Zero-range trimers of two identical ²³Na bosons and one ⁴⁰K atom

Two identical ²³Na bosons and one ⁴⁰K atom are at rest in the continuum, with orbital angular momentum L = 0. Units are such that ħ²/2m = 1 and 23/40. The ²³Na–⁴⁰K and ²³Na–²³Na pairs have zero-range s-wave forces, which act only while the third particle's wave number q is below Λ = 1. The scattering length is a₁ = −50, −100, −3000, ∞, 1000, 300 or 40 for the first, with a₂ = −10. Enclose the trimers' energies E = −B.

Bounds and ranges are rounded outwards (lower ends down, upper ends up), with λ and each entry of Schur's maximum rounded up. Percentage excesses come from the printed bounds.

Counting levels. Below the dimer threshold, the number of levels under −B equals the number of eigenvalues above 1 of the Skorniakov–Ter-Martirosian kernel K(q, q′) on 0 < q < Λ (Birman–Schwinger). With k = ħ²/2m, a pair ij and its spectator l have kinetic energy κp² + νq², where κ = kᵢ + kⱼ and ν = kₗ + kᵢkⱼ/κ, and d(q) is the pair's inverse scattering amplitude. Passing a particle k from a pair κ to a pair κ′ contributes w/(π sin φ) times the Legendre function Q₀(z) = artanh(1/z), where sin φ = k/√(κκ′) and w counts the exchanges:
²³Na–⁴⁰K has κ = 63/40 and ν = 86/63, so d₁(q) = √(0.8667q² + (40/63)B) − 1/a₁;
²³Na–²³Na has κ = 2 and ν = 43/40, so d₂(q) = √((43/80)q² + (1/2)B) − 1/a₂;
w = 1 and sin φ ≈ 0.3651 give K₁₁ ≈ 0.8719 Q₀[((63/40)q² + (63/40)q′² + B)/((23/20)qq′)]/√(d₁(q) d₁(q′));
w = √2 and sin φ ≈ 0.5634 give K₁₂ ≈ 0.7990 Q₀[(2q² + (63/40)q′² + B)/(2qq′)]/√(d₁(q) d₂(q′)).
K is symmetric, and its other blocks vanish. These decimals are rounded, and everything is calculated from the unrounded κ, ν and sin φ.

Scale invariance. At B = 1/a = 0 and without the cut-off, each block multiplies q^(is − 1/2) by 2w sinh(φs)/[s sin 2φ cosh(πs/2)], with q measured in units of √κ. At s = 0 these form the matrix [1.0996, 1.8184; 1.8184, 0], whose top eigenvalue is at most λ = 2.45. It falls to 1 at s₀ ∈ [1.01837, 1.01838], so when every a is infinite there is an Efimov tower, with energy ratios tending to exp(2π/s₀) ≈ 478.1. Since Q₀ is positive and falls as B grows, Schur's test rules out levels below −B if d(q) ≥ λq√(ν/κ) for all q < Λ. Take a₁ = −100. The worst q is Λ, so B ≤ max of κ(λΛ√(ν/κ) + 1/a)² − νΛ², that is of 6.76 and 4.68.

Sharper tests. A trace of K² or K⁴ below 1 also excludes levels. For two-sided bounds, K is interpolated at n Gauss points on each of about 6 panels (more at shallower depths). Analyticity bounds the error in the Hilbert–Schmidt norm by a δ ∝ 3⁻ⁿ, and no eigenvalue moves by more. For the lowest level:
test | B ≥ | B ≤ | its excess over the best lower bound | time
Schur's test | – | 6.76 | 20317% | <0.01 s
tr K² < 1 | – | 0.0661 | 100% | 0.06 s
tr K⁴ < 1 | – | 0.0367 | 11% | 0.08 s
n = 7, δ ≈ 0.072 | 0.0091 | 0.056 | 69% | 0.1 s
n = 10, δ ≈ 0.0027 | 0.0324 | 0.0338 | 2.1% | 0.09 s
n = 14, δ ≈ 3.3×10⁻⁵ | 0.033101 | 0.033119 | 0.028% | 0.1 s
n = 19, δ ≈ 1.3×10⁻⁷ | 0.03310959 | 0.03310977 | 0.00054% | 0.2 s
At that level K's largest eigenvalues in size are about 1.000, −0.511, 0.226, −0.118 and 0.051; all but the 1 are slack in the traces. The leading eigenvector is 66% ²³Na–⁴⁰K and 34% ²³Na–²³Na. As the depth below threshold shrinks, the three highest eigenvalues rise (uncertified; the trace runs over all, unrounded):
depth | first | second | third | tr K²
3 | 0.0986 | 0.00113 | 1.6×10⁻⁵ | 0.01255
0.3 | 0.5320 | 0.0498 | 0.00510 | 0.3648
0.03 | 1.016 | 0.2361 | 0.0542 | 1.377
0.003 | 1.279 | 0.4536 | 0.1541 | 2.314
0.0003 | 1.374 | 0.5962 | 0.2534 | 2.835
3×10⁻⁶ | 1.400 | 0.6641 | 0.3309 | 3.085
3×10⁻⁸ | 1.401 | 0.6659 | 0.3345 | 3.096

The spectrum, with n = 19 (14 for the last column) and up to five levels. Depths are measured from the threshold.
a₁ | threshold B | depths of the levels | any other is shallower than
−50 | 0 | [0.02961, 0.02962] | 1×10⁻⁹
−100 | 0 | [0.03310, 0.03311] | 1×10⁻⁹
−3000 | 0 | [0.03663, 0.03664] | 1×10⁻⁹
∞ | 0 | [0.03675, 0.03676]; [2.664×10⁻⁹, 2.665×10⁻⁹] | 1×10⁻⁹
1000 | 1.575×10⁻⁶ | [0.03713, 0.03714]; [1.729×10⁻⁶, 1.730×10⁻⁶] | 1×10⁻⁹
300 | 1.750×10⁻⁵ | [0.03799, 0.03800]; [8.648×10⁻⁶, 8.649×10⁻⁶] | 2×10⁻⁹
40 | 0.0009844 | [0.04560, 0.04561]; [1.248×10⁻⁵, 1.249×10⁻⁵] | 1×10⁻⁷
At a₁ = −50, −100 and −3000 the trimer is Borromean, as no pair binds.